A moment bootstrap for the t–J model on the Bernal bilayer of honeycomb lattices at n = 1/4

Spin-½ electrons move on an infinite two-dimensional lattice with sites A, B, C and D in each cell, and the operators c are projected so that no site is doubly occupied. Each cell's bonds, with the far end's cell offset in brackets, are of two types:
  α (in the layers): A–B, C–D, B–A(1,0), D–C(1,0), B–A(0,1), D–C(0,1), with t = 1, J = 0.4
  β (between the layers): B–C, with t = 0.5, J = 0.1
Coordination numbers are 3 for A and D, and 4 for B and C.

  H = Σ_bonds [−t T_ij + J(S_i·S_j − (1/4) n_i n_j)],

with T_ij = Σ_σ (c†_iσ c_jσ + h.c.), n_i = n_i↑ + n_i↓ and S_i the spin at i. There are n = 1/4 electrons per site, or 1 per cell, and e is the ground-state energy per site. Which families of operators raise the lower bound on e most?

Bounds on e are rounded outwards (lower ones down, upper ones up). Gaps and percentages come from the rounded bounds.

For any operators O_a, the matrix ⟨O_a† O_b⟩ is positive semidefinite. The expectation values (moments) of a ground state averaged over the symmetries of H obey this. So the least energy of all symmetric moments that do, and that have the given density, is a lower bound, which a sum of squares certifies. Sites are named by position, so B10 is site B of cell (1,0). The equations of motion
  [c↑(A11), H] = −[c↑(B01) + c↑(B10) + c↑(B11)] − 0.1 [n(B01) + n(B10) + n(B11)] c↑(A11) + 0.2([S(B01) + S(B10) + S(B11)]·σ c(A11))↑ + 0.5 n(A11) [c↑(B01) + c↑(B10) + c↑(B11)] − (S(A11)·σ [c(B01) + c(B10) + c(B11)])↑,
  [c↑(B00), H] = −[c↑(A00) + c↑(A01) + c↑(A10)] − 0.5 c↑(C00) − 0.1 [n(A00) + n(A01) + n(A10)] c↑(B00) + 0.2([S(A00) + S(A01) + S(A10)]·σ c(B00))↑ + 0.5 n(B00) [c↑(A00) + c↑(A01) + c↑(A10)] − (S(B00)·σ [c(A00) + c(A01) + c(A10)])↑ − 0.025 n(C00) c↑(B00) + 0.05(S(C00)·σ c(B00))↑ + 0.25 n(B00) c↑(C00) − 0.5(S(B00)·σ c(C00))↑
suggest which O to try, with σ the Pauli matrices.

Positive density matrices on single bonds, kept throughout, give e ≥ −0.8151. At that optimum the amplitudes g = ⟨c†_i↑ c_j↑⟩ around site B have Σg² = 3 × 0.125² + 0.135² ≈ 0.065, within Pauli's limit ⟨n↑⟩(1 − ⟨n↑⟩) = 0.135 × 0.865 ≈ 0.117. Operators are taken from windows: those of radius 0 to 4, counted in bonds, around the sites A00 B00 A01 A10 hold 4, 11, 29, 50 and 77 sites. Taking as O every c_i and c†_i in the largest window gives −0.6835. That optimum has Σg² = 3 × 0.105² + 0.053² ≈ 0.036. The site is empty, spin up or spin down with probabilities 0.741, 0.1295 and 0.1295, and Cauchy–Schwarz limits Σg² to 0.741 × 0.1295 ≈ 0.096. With windows of radius 0, 1, 2, 3 and 4 this bound is −0.8151, −0.7417, −0.6973, −0.6877 and −0.6835.

Upper bounds come from trial states. Uncorrelated sites, filled at random, have energy −5/512. A Fermi sea with one fixed spin direction on each site (a net spin of 0.12 per site) gives e ≤ −0.5568. Separate strips holding 6/7 of the bonds, in matrix-product states of bond dimension 50, give e ≤ −0.5383. A gap is the distance from a lower bound to −0.5568, relative to the energy −5/512 + 0.5568 ≈ 0.5470 gained over the uncorrelated sites.

Each round now tries every remaining family and keeps the best. One-site operators fill the window of radius 2, and the others that of radius 1, which has 10 bonds. Here a pair i, j is a bond; a triple i, j, k is any three connected sites; l is two bonds from i; ñ_i = n_i − 2/3. Adjoints and all spin components are included. The 5-site ρ is the density matrix of the sites B00 C00 D00 A01 A10. A ground state also has ⟨[H, O]⟩ = 0, which is tried for number-conserving O of low degree whose equation needs no new moments. Trials above a size limit were skipped. Each entry is the rise of the rounded lower bound, in percent of the distance 0.1267 from −0.6835 to the upper bound, and 0 stands for anything under 0.05.
family | new moments at first | round 1 | round 2 | round 3 | round 4
{n_i, S_i, c†_i c_j} | 146 | 4.1 | 5.5 | 0.1 | 0.2
c_i c_j | 18 | 0 | 0 | 0 | 0
ñ_i c_j | 163 | 8.0 | 7.4 | kept | kept
S_i c_j | 188 | 28.7 | kept | kept | kept
S_i S_j | 24 | 0 | 0 | 0 | 0
c†_i c_j c_k | 1177 | 10.5 | not tried | not tried | not tried
ñ_i ñ_j c_k | 600 | 1.0 | 3.0 | 1.3 | not tried
c_i c_j c_k | 149 | 0 | 0 | 0.1 | 0
ñ_i c_l | 351 | 0.8 | 0.2 | 0.6 | not tried
S_i c_l | 428 | 3.5 | 7.2 | 5.3 | kept
S_i S_l | 73 | 0 | 0 | 0 | 0
5-site ρ | 289 | 11.4 | 4.1 | 0.2 | 0.1
⟨[H, O]⟩ = 0 | 0 | no equations | no equations | 0.3 | 0.1
Once S_i c_j is in, the gain from S_i c_l grows from 3.5% to 7.2%. Once S_i c_j is in, the gain from ñ_i ñ_j c_k grows from 1.0% to 3.0%. Most of what {n_i, S_i, c†_i c_j} offered in round 2 is also supplied by ñ_i c_j.

In the ladder each row adds to those above it. The last columns are some uncertified means at one optimum. Sums and limits use their unrounded values.
added | moments | largest matrix | seconds for this solve alone | lower bound | gap | T_ij on α | S_i·S_j on α | n_i n_j on α | T_ij on β | S_i·S_j on β | Σg² | its Cauchy–Schwarz limit
bonds only | 8 | 2 | <0.1 | −0.8151 | 47% | 0.498 | 0.000 | 0.000 | 0.542 | 0.000 | 0.065 | 0.099
c_i | 80 | 77 | 0.1 | −0.6835 | 23% | 0.420 | −0.030 | 0.040 | 0.210 | −0.116 | 0.036 | 0.096
S_i c_j | 268 | 97 | 0.4 | −0.6471 | 17% | 0.405 | −0.008 | 0.046 | 0.212 | −0.004 | 0.034 | 0.096
ñ_i c_j | 472 | 117 | 1 | −0.6377 | 15% | 0.404 | −0.001 | 0.025 | 0.217 | −0.011 | 0.034 | 0.096
S_i c_l | 1050 | 153 | 4 | −0.6310 | 14% | 0.395 | −0.006 | 0.027 | 0.237 | −0.008 | 0.033 | 0.096
{n_i, S_i, c†_i c_j} | 1163 | 153 | 4 | −0.6308 | 14% | 0.395 | −0.007 | 0.027 | 0.236 | −0.008 | 0.033 | 0.096

From the bound −0.6308 after round 4, leaving out c_i costs 0.0815; S_i c_j costs 0.0253; S_i c_l costs 0.0068; ñ_i c_j costs 0.0020; {n_i, S_i, c†_i c_j} costs 0.0002.

The gap 0.0740 of the best bound splits among the terms of H by the difference of their uncertified means:
term | coefficient per site | mean in the bound | in the best trial state | part of the gap
T_ij on α bonds | −1.5 | 0.3951 | 0.3574 | 0.0566
S_i·S_j on α bonds | 0.6 | −0.0067 | 0.0076 | 0.0086
T_ij on β bonds | −0.125 | 0.2364 | 0.1658 | 0.0088
Three smaller terms, not listed, make up −0.0000001.

Result: −0.6308 ≤ e ≤ −0.5568, a gap of 14%.